Gap at charge neutrality in the continuum model of graphene twisted by 1°, with a sublattice mass

Write wave vectors in the basis of two unit moiré reciprocal vectors, the second 60° anticlockwise of the first, so that G has integer entries and K = (1/3, 1/3). In one valley and in meV, layer 1 has 300 σ·p + 30 σz with p = k + G + K, and layer 2 has 300 σ·p with p = k + G − K. Tunnelling from 2 to 1 is T = Σ (40 + 100 σ·n) exp(iq·r), over q = (−1/3, −1/3), (2/3, −1/3), (−1/3, 2/3), where n is q's direction turned anticlockwise by 90°. Number the bands in order as …, −1, 1, …, continuing from the bare cones. Bound Δ = min E₁(k) − max E₋₁(k).

Bounds, including those on ‖W‖ and |k| below, are rounded outwards (lower ones down, upper ones up). Percentages and bounds on Δ come from the printed numbers.

T is 40 times one sum of three phases on its diagonal, and 100 times two others off it, and the three sums' squared sizes add up to 9. So W, which is all of H but the kinetic term, has ‖W‖ ≤ 3√(40² + 100²) + 30 ≤ 354.

H has no lowest level, so a truncated matrix A gives no bound by itself. In the window |E| < 17, and for |k| ≤ 0.578, an omitted wave keeps a margin d = 300(|G ± K| − 0.578) − 354 − 17. If every d is positive, the omitted block of H − E has an inverse between ±1/d, even while W is being switched on. So by the Schur complement, with N states kept, bands −1 and 1 lie between levels N/2 and N/2 + 1 of A − R and the same levels of A + R, where R = Σ W|p⟩⟨p|W/d over the omitted states. A bound counts only if it falls inside the window. Where a coarse search puts the edges:

states | least d | E₋₁ at K, in A | certified | E₁ at K, in A | certified
24 | 300(√(7/3) − 0.578) − 371 ≈ −86 | −10.78 | no bound | 10.78 | no bound
48 | 300(√(13/3) − 0.578) − 371 ≈ 80 | −10.32 | not both in the window | 10.32 | not both in the window
108 | 300(√(25/3) − 0.578) − 371 ≈ 322 | −10.386 | [−10.407, −10.366] | 10.386 | [10.366, 10.407]
168 | 300(√(37/3) − 0.578) − 371 ≈ 509 | −10.386 | [−10.387, −10.386] | 10.386 | [10.386, 10.387]

In A, E₋₁ is too low with 24 states and too high with 48 states, and E₁ is too low with 48 states and too high with 24 states. Threefold rotations leave 1/3 of the zone, a polygon with corners Γ = (0, 0), M′ = (1/2, −1/2), M = (0, 1/2), K′ = (2/3, −1/3) and K = (1/3, 1/3).

k | bare cones | E₋₁ | E₁
Γ | −173, 173 | [−14.1, −14.0] | [14.0, 14.1]
M′ | −87, 87 | [−11.6, −11.5] | [11.5, 11.6]
K | 0, 0 | [−10.4, −10.3] | [10.3, 10.4]
K′ | 0, 0 | [−12.5, −12.4] | [12.4, 12.5]

A is affine in k. On a triangle, the top Ritz value of A + R in the centre's states up to band −1 is convex, and so greatest at a corner. Six triangles give E₋₁ ≤ 14.5, as the two worst cells each keep the better bound that the same test gave on a larger cell, from which they were cut:

corners | top Ritz value there | bound kept from a larger cell
Γ, M, (1/6, 1/6) | 6.1, 3.3, −9.1 | –
Γ, (1/3, −1/6), K | 5.6, −2.4, 15.4 | 14.5 on Γ, K′, K
Γ, M′, (1/3, −1/6) | 6.2, 3.2, −10.1 | –
(1/6, 1/6), M, K | −5.8, −5.3, −4.5 | –
(1/3, −1/6), M′, K′ | −6.8, −5.5, −7.0 | –
(1/3, −1/6), K′, K | −4.9, 1.0, 15.3 | 14.5 on Γ, K′, K

For E₁, add to A − R a large multiple of the projector on the centre's states up to band −1. By its rank, the least eigenvalue is still at most the level that bounds E₁. That is concave, and so least at a corner. Six triangles give E₁ ≥ −15.4, as the two worst cells each keep the better bound that the same test gave on a larger cell, from which they were cut:

corners | least eigenvalue there | bound kept from a larger cell
Γ, M, (1/6, 1/6) | −5.7, −3.0, 9.0 | –
Γ, (1/3, −1/6), K | −6.2, 2.5, −15.6 | −15.4 on Γ, K′, K
Γ, M′, (1/3, −1/6) | −5.8, −2.7, 10.0 | –
(1/6, 1/6), M, K | 5.8, 5.2, 4.5 | –
(1/3, −1/6), M′, K′ | 6.9, 5.6, 6.8 | –
(1/3, −1/6), K′, K | 4.4, −0.8, −15.5 | −15.4 on Γ, K′, K

Conversely, E₋₁ ≥ −10.3868 at K and E₁ ≤ 10.3868 there too, so Δ ≤ 20.7736. The slack is the distance to that, as a share of its size. Now bisect the worst cell repeatedly, each half keeping its parent's bound if that is better.

triangles | max E₋₁ ≤ | min E₁ ≥ | Δ ≥ | slack | time
6 + 6 | 14.5 | −15.4 | −29.9 | 244% | 0.4 s
24 + 24 | −5.1 | 5.3 | 10.4 | 50% | 1.9 s
100 + 100 | −9.8 | 9.8 | 19.6 | 5.6% | 10 s
400 + 400 | −10.3857 | 10.3857 | 20.7714 | 0.011% | 43 s

So 20.7714 ≤ Δ ≤ 20.7736 meV. Discarding the cells whose bounds rule them out puts the maximum within 0.014 of K and the minimum within 0.014 of K, up to symmetry.